Temple and Lehmann bounds for the Cornell potential for bottom–charm mesons in the s wave

In the continuum in three dimensions, H = −0.4∇² + V(r), in GeV and GeV⁻¹, for a reduced mass of 1.25, with V(r) = −0.6/r + 0.15r. Bound the lowest level E with ℓ = 0, using N-term polynomials in r times r e^(−r) or in r² times r e^(−0.3r²) as reduced radial functions. Errors are relative to the kinetic energy.

Bounds are rounded outwards (lower ones down, upper ones up), and Temple's parameter ρ is rounded down. Errors and the gap come from the printed numbers.

Temple's bound, E ≥ ⟨H⟩ − σ²/(ρ − ⟨H⟩) with σ² = ⟨H²⟩ − ⟨H⟩², follows from (H − E)(H − ρ) ≥ 0. It needs a ρ above ⟨H⟩ and no higher than the rest of this sector's spectrum. Interval arithmetic shows V ≥ 0.6876 − 1.388/r. That Coulomb potential, a constant plus 0.4[−b/r] with b = 3.47, adds 0.4[−b²/(2n + 2)²] to that constant for n nodes. It therefore has its second level at 0.6876 + 0.4[−(3.47/4)²] ≈ 0.3866, so take ρ = 0.38. For reference, node counting gives 0.017634894 < E < 0.017634895, with a kinetic energy near 0.406. The tables give the N-term Ritz upper bound, that state's variance and Temple bound, and Lehmann's lower bound. Brackets give errors from the middle of the node count's interval.

For u = r e^(−r), Hu/u = 0.2/r − 0.4 + 0.15r. ⟨1/r⟩ = 1 and ⟨r⟩ = 3/2 = 1.5, so ⟨H⟩ ≈ 0.0250000. The square is 0.04/r² − 0.16/r + 0.22 − 0.12r + 0.0225r², so ⟨H²⟩ ≈ 0.080000 − 0.160000 + 0.220000 − 0.180000 + 0.067500 ≈ 0.027500 and σ² ≈ 0.026875. Temple subtracts 0.026875/0.35500 ≈ 0.07570.
With u normalized and ru added, the matrices of 1, H and H² are S ≈ [[1, 1.5], [1.5, 3]], H ≈ [[0.025, 0.05], [0.05, 0.625]] and G ≈ [[0.0275, −0.08125], [−0.08125, 0.74625]]. From the unrounded entries, Ritz's equation is λ² − 0.733333λ + 0.0175000 ≈ 0. Lehmann's bound, the best Temple bound in the span, is the root below ρ of det(G − ρH − λ(H − ρS)), here λ² − 3.35868λ + 0.0101920 ≈ 0.
N | Ritz | its σ² | its Temple bound | Lehmann
1 | 0.0250 (1.8%) | 0.0269 | −0.051 (17%) | −0.051 (17%)
2 | 0.0247 (1.7%) | 0.0335 | −0.070 (22%) | 0.003 (3.6%)
3 | 0.01843 (0.20%) | 0.00206 | 0.0127 (1.2%) | 0.0161 (0.38%)
4 | 0.017668 (0.0082%) | 0.000514 | 0.0162 (0.35%) | 0.01728 (0.087%)
6 | 0.01763951 (0.0011%) | 0.00003174 | 0.017551 (0.021%) | 0.017612 (0.0056%)
8 | 0.01763503 (0.000033%) | 3.53×10⁻⁶ | 0.0176252 (0.0024%) | 0.0176332 (0.00042%)
At N = 8 (90 ms), the Ritz state's innermost 1% of probability carries 85% of σ², and its outermost 1% carries 3%. The node count's ρ = 0.571 would take Lehmann's bound to 0.01763431 (0.00014%).

For u = r e^(−0.3r²), Hu/u = −0.6/r + 0.72 + 0.15r − 0.144r². ⟨1/r⟩ = 0.4√15/√π ≈ 0.8740387, ⟨r⟩ = 2√15/(3√π) ≈ 1.456731 and ⟨r²⟩ = 5/2 = 2.5, so ⟨H⟩ ≈ 0.0540864. The square is 0.36/r² − 0.864/r + 0.3384 + 0.3888r − 0.18486r² − 0.0432r³ + 0.020736r⁴, so ⟨H²⟩ ≈ 0.43200 − 0.75517 + 0.33840 + 0.56638 − 0.46215 − 0.20977 + 0.21600 ≈ 0.12569 and σ² ≈ 0.12276. Temple subtracts 0.12276/0.32591 ≈ 0.3767.
Adding r²u gives S ≈ [[1, 2.5], [2.5, 10.4167]], H ≈ [[0.0540864, 0.154327], [0.154327, 3.47837]] and G ≈ [[0.125688, 0.139183], [0.139183, 2.9918]]. From the unrounded entries, Ritz's equation is λ² − 0.784832λ + 0.0394358 ≈ 0. Lehmann's is λ² − 0.978838λ − 0.354738 ≈ 0.
N | Ritz | its σ² | its Temple bound | Lehmann
1 | 0.055 (9.2%) | 0.1228 | −0.323 (84%) | −0.323 (84%)
2 | 0.054 (9.0%) | 0.1253 | −0.331 (86%) | −0.282 (74%)
3 | 0.034 (4.0%) | 0.1127 | −0.292 (76%) | −0.195 (52%)
4 | 0.032 (3.5%) | 0.114 | −0.296 (77%) | −0.193 (52%)
6 | 0.0255 (1.9%) | 0.1074 | −0.278 (73%) | −0.172 (47%)
8 | 0.0231 (1.3%) | 0.1016 | −0.262 (69%) | −0.161 (44%)
At N = 8 (0.1 s), the Ritz state's innermost 1% of probability carries 82% of σ², and its outermost 1% carries 1%.

With ρ = 0.38, the tables give at best 0.0176332 ≤ E ≤ 0.01763503, a gap of 0.00045%.